Rydberg blockade on a king's graph with vacancies (13 atoms), at detuning Δ = 1.5

13 atoms sit on a square grid of spacing 1 (dots are empty):
  1  2  3  .
  4  5  6  7
  8  9 10  .
 11 12 13  .
A radius of 1.6 blockades 32 pairs. No such pair may be doubly excited. In units of half the Rabi frequency, H = −Σ σˣᵢ − Δk on the allowed configurations, where k counts excited atoms and Δ = 1.5. Bound the lowest energy E₀.

Bounds, including those on Hψ/ψ, ⟨k⟩ and the cliques' levels, are rounded outwards (lower ones down, upper ones up). Widths come from the printed bounds.

Keeping the blockade only inside the cliques {1,2,4,5}, {3,6,7}, {8,11}, {9,10,12,13} enlarges the space, which can only lower the energy. Each clique is then a superatom whose drive grows as √size, with lowest level −(1.5 + √(2.25 + 4×4))/2 > −2.887, −(1.5 + √(2.25 + 4×3))/2 > −2.638 and −(1.5 + √(2.25 + 4×2))/2 > −2.351, so E₀ ≥ −2×2.887 − 2.638 − 2.351 = −10.763.

Off-diagonal elements are ≤ 0, so E₀ ≥ min Hψ/ψ for any ψ > 0 (Barta). The N(k) configurations with k excitations leave at most F(k) atoms free to be excited. Take ψ = 0.85ᵏ. Then Hψ/ψ (last column) is lowest for an excited set that leaves the most free:
k | N | such a set | its free atoms | F | −k/0.85 − 1.5k − 0.85F ≥
0 | 1 | {} | {1…13} | 13 | −11.05
1 | 13 | {1} | {3,6…13} | 9 | −10.33
2 | 46 | {11,13} | {1…7} | 7 | −11.31
3 | 52 | {7,11,13} | {1,2,4,5} | 4 | −11.43
4 | 15 | {1,3,8,10} | {} | 0 | −10.71
So this ψ gives E₀ ≥ −11.43. From above, ψ = 1ᵏ weights the rows by N×1ᵏ ≈ 1, 13, 46, 52, 15. The unrounded weights give ⟨k⟩ ≥ 2.527, so E₀ ≤ −(1.5 + 2/1)⟨k⟩ ≤ −8.84.

Now let ψ be any function of k. Barta gives E₀ ≥ −11.13 if every ratio r(k) = ψ(k+1)/ψ(k) has F(k)r(k) ≤ 11.13 − 1.5k − k/r(k−1). Rounding each down:
  r(0) = 11.13/13 → 0.856
  r(1) = (11.13 − 1.5 − 1/0.856)/9 → 0.94
  r(2) = (11.13 − 3 − 2/0.94)/7 → 0.857
  r(3) = (11.13 − 4.5 − 3/0.857)/4 → 0.782
and finally 11.13 − 6 − 4/0.782 ≈ 0.015 ≥ 0. This is a tridiagonal eigenproblem with squared off-diagonals (k+1)F(k) = 13, 18, 21, 16. Rayleigh's upper bound replaces F(k) by its mean (k+1)N(k+1)/N(k), giving 13, 2²×46/13 ≈ 14.2, 3²×52/46 ≈ 10.2, 4²×15/52 ≈ 4.62.

Or each excited atom brings its own factor:
atoms | neighbours | factor | true occupation ≈
1 | 1: {2,4,5} | 0.83 | 0.40
7 | 7: {3,6,10} | 0.94 | 0.33
11 | 11: {8,9,12} | 1.06 | 0.55
13 | 13: {9,10,12} | 1.17 | 0.67
3 | 3: {2,5,6,7} | 0.9 | 0.22
2 | 2: {1,3,4,5,6} | 0.67 | 0.08
4 | 4: {1,2,5,8,9} | 0.82 | 0.17
8 | 8: {4,5,9,11,12} | 1.05 | 0.16
12 | 12: {8,9,10,11,13} | 0.3 | 0.01
6 | 6: {2,3,5,7,9,10} | 0.74 | 0.12
10 | 10: {5,6,7,9,12,13} | 0.92 | 0.06
5 | 5: {1,2,3,4,6,8,9,10} | 0.66 | 0.04
9 | 9: {4,5,6,8,10,11,12,13} | 0.3 | 0.005
Of the 127 configurations, none is worse than the first of these three:
  {5,7,12} excited, none free: −4.5 − 1/0.66 − 1/0.94 − 1/0.3 ≥ −10.413
  {4,6,12} excited, none free: −4.5 − 1/0.82 − 1/0.74 − 1/0.3 ≥ −10.405
  {12} excited, {1…7} free: −1.5 − 1/0.3 − 0.83 − 0.67 − 0.9 − 0.82 − 0.66 − 0.74 − 0.94 ≥ −10.394
So E₀ ≥ −10.413, against −11.43 with one factor.

Barta's and Rayleigh's bounds, each optimized separately, with parameters counted after symmetry and widths relative to the 3.476 that driving provably gains below −6:
  ψ(k), from the two tridiagonal eigenvalues (4 parameters): [−11.1246, −8.9308], 63%
  a factor per excited atom (13 parameters): [−10.3650, −9.4170], 27%
  × a function of k (16 parameters): [−10.0822, −9.4233], 19%
  × a factor per free atom (26 parameters): [−9.6590, −9.4718], 5.4%
  × pair factors at distance 2 in the blockade graph (53 parameters, 0.2 s): [−9.5986, −9.4735], 3.6%
  eigenvector (all 127 configurations): [−9.4761, −9.4760]

Elsewhere ψ(k) gives [−2.73, −2.54] at Δ = −4, [−7.33, −5.87] at Δ = 0, [−12.61, −10.33] at Δ = 2 and [−80.79, −80.23] at Δ = 20. For large Δ the ends approach −4Δ − 16/Δ and −4Δ − 4.62/Δ.